Energy bounds for the spin-1 transverse-field Ising chain with bonds from the substitution A → AB, B → AABB

An infinite chain has spins Sₙ of length 1 (ħ = 1). A bond of type A adds −SˣₙSˣₙ₊₁ to H, and one of type B adds −0.5 SˣₙSˣₙ₊₁. Each site adds −0.5 Sᶻₙ. The letters are those of the infinite word that A → AB, B → AABB generates. Bound the ground-state energy per site, e.

Bounds are rounded outwards (lower ones down, upper ones up). Gaps come from the printed bounds.

The word begins ABAABBABABAABBAABBABAABB. The letter counts transform by [[1, 2], [1, 2]], with leading eigenvalue 3, so A and B have frequencies 1/2 and 1/2. Counting longer words in the substituted ones gives theirs likewise. Share each term equally among the windows of three spins that hold it. H is the sum of the windows' operators, so e is at least the mean of their lowest levels.

bonds | frequency | operator | lowest level
AA | 1/6 | −0.5 Sˣ₁Sˣ₂ − 0.5 Sˣ₂Sˣ₃ − (1/6) Sᶻ₁ − (1/6) Sᶻ₂ − (1/6) Sᶻ₃ | −1.0695
AB | 1/3 | −0.5 Sˣ₁Sˣ₂ − 0.25 Sˣ₂Sˣ₃ − (1/6) Sᶻ₁ − (1/6) Sᶻ₂ − (1/6) Sᶻ₃ | −0.8504
BA | 1/3 | −0.25 Sˣ₁Sˣ₂ − 0.5 Sˣ₂Sˣ₃ − (1/6) Sᶻ₁ − (1/6) Sᶻ₂ − (1/6) Sᶻ₃ | −0.8504
BB | 1/6 | −0.25 Sˣ₁Sˣ₂ − 0.25 Sˣ₂Sˣ₃ − (1/6) Sᶻ₁ − (1/6) Sᶻ₂ − (1/6) Sᶻ₃ | −0.6448

So e ≥ −0.8527.

On four spins equal shares give −0.8505. Shares may depend on the word, if they still add up along the chain. These optimized and rounded ones do better:

bonds | frequency | operator | lowest level
AAB | 1/6 | −0.36 Sˣ₁Sˣ₂ − 0.42 Sˣ₂Sˣ₃ − 0.06 Sˣ₃Sˣ₄ − 0.12 Sᶻ₁ − 0.18 Sᶻ₂ − 0.16 Sᶻ₃ − 0.02 Sᶻ₄ | −0.9112
ABA | 1/6 | −0.22 Sˣ₁Sˣ₂ − 0.38 Sˣ₂Sˣ₃ − 0.22 Sˣ₃Sˣ₄ − 0.06 Sᶻ₁ − 0.2 Sᶻ₂ − 0.2 Sᶻ₃ − 0.06 Sᶻ₄ | −0.9040
ABB | 1/6 | −0.22 Sˣ₁Sˣ₂ − 0.28 Sˣ₂Sˣ₃ − 0.16 Sˣ₃Sˣ₄ − 0.06 Sᶻ₁ − 0.18 Sᶻ₂ − 0.24 Sᶻ₃ − 0.04 Sᶻ₄ | −0.7710
BAA | 1/6 | −0.06 Sˣ₁Sˣ₂ − 0.42 Sˣ₂Sˣ₃ − 0.36 Sˣ₃Sˣ₄ − 0.02 Sᶻ₁ − 0.16 Sᶻ₂ − 0.2 Sᶻ₃ − 0.12 Sᶻ₄ | −0.9163
BAB | 1/6 | −0.06 Sˣ₁Sˣ₂ − 0.56 Sˣ₂Sˣ₃ − 0.06 Sˣ₃Sˣ₄ − 0.02 Sᶻ₁ − 0.22 Sᶻ₂ − 0.22 Sᶻ₃ − 0.02 Sᶻ₄ | −0.7671
BBA | 1/6 | −0.16 Sˣ₁Sˣ₂ − 0.28 Sˣ₂Sˣ₃ − 0.22 Sˣ₃Sˣ₄ − 0.04 Sᶻ₁ − 0.22 Sᶻ₂ − 0.18 Sᶻ₃ − 0.06 Sᶻ₄ | −0.7610

So e ≥ −0.8385.

From above, cut the chain into blocks in symmetrized ground states, so that cut bonds average to zero. For example, open blocks have ground energies −1.307 for A, −1.068 for B, −2.992 for AAB, −2.927 for ABA, −2.585 for ABB and −2.619 for BAB. Optimized cuts give e ≤ −0.613 for blocks of up to 2 spins, −0.733 for 4, −0.770 for 6, −0.785 for 8 and −0.795 for 10. With up to six, the main blocks are AABBA (66% of the spins) and ABAAB (33%). After 6 substitutions A and B become blocks of 486 and 972 spins that tile the chain with the frequencies of A and B. On them, matrix-product states of bond dimension 16 have energies of at most −406.507 and −813.378, so the mean energy over the mean length gives e ≤ −0.83668.

In the optimized lower bounds below, each window may pass to the next any operator on their common spins, which can beat the shares printed above. A gap is the distance to −0.83668, as a fraction of |e| ≈ 0.83668.

spins | words | equal shares | gap | optimized | gap | time
3 | 4 | −0.8527 | 1.9% | −0.8403 | 0.43% | 0.1 s
4 | 6 | −0.8505 | 1.7% | −0.83753 | 0.10% | 0.8 s

Hence −0.83753 ≤ e ≤ −0.83668. The lower bound comes from the optimized windows of four spins in this table, by a separate certificate that is not printed.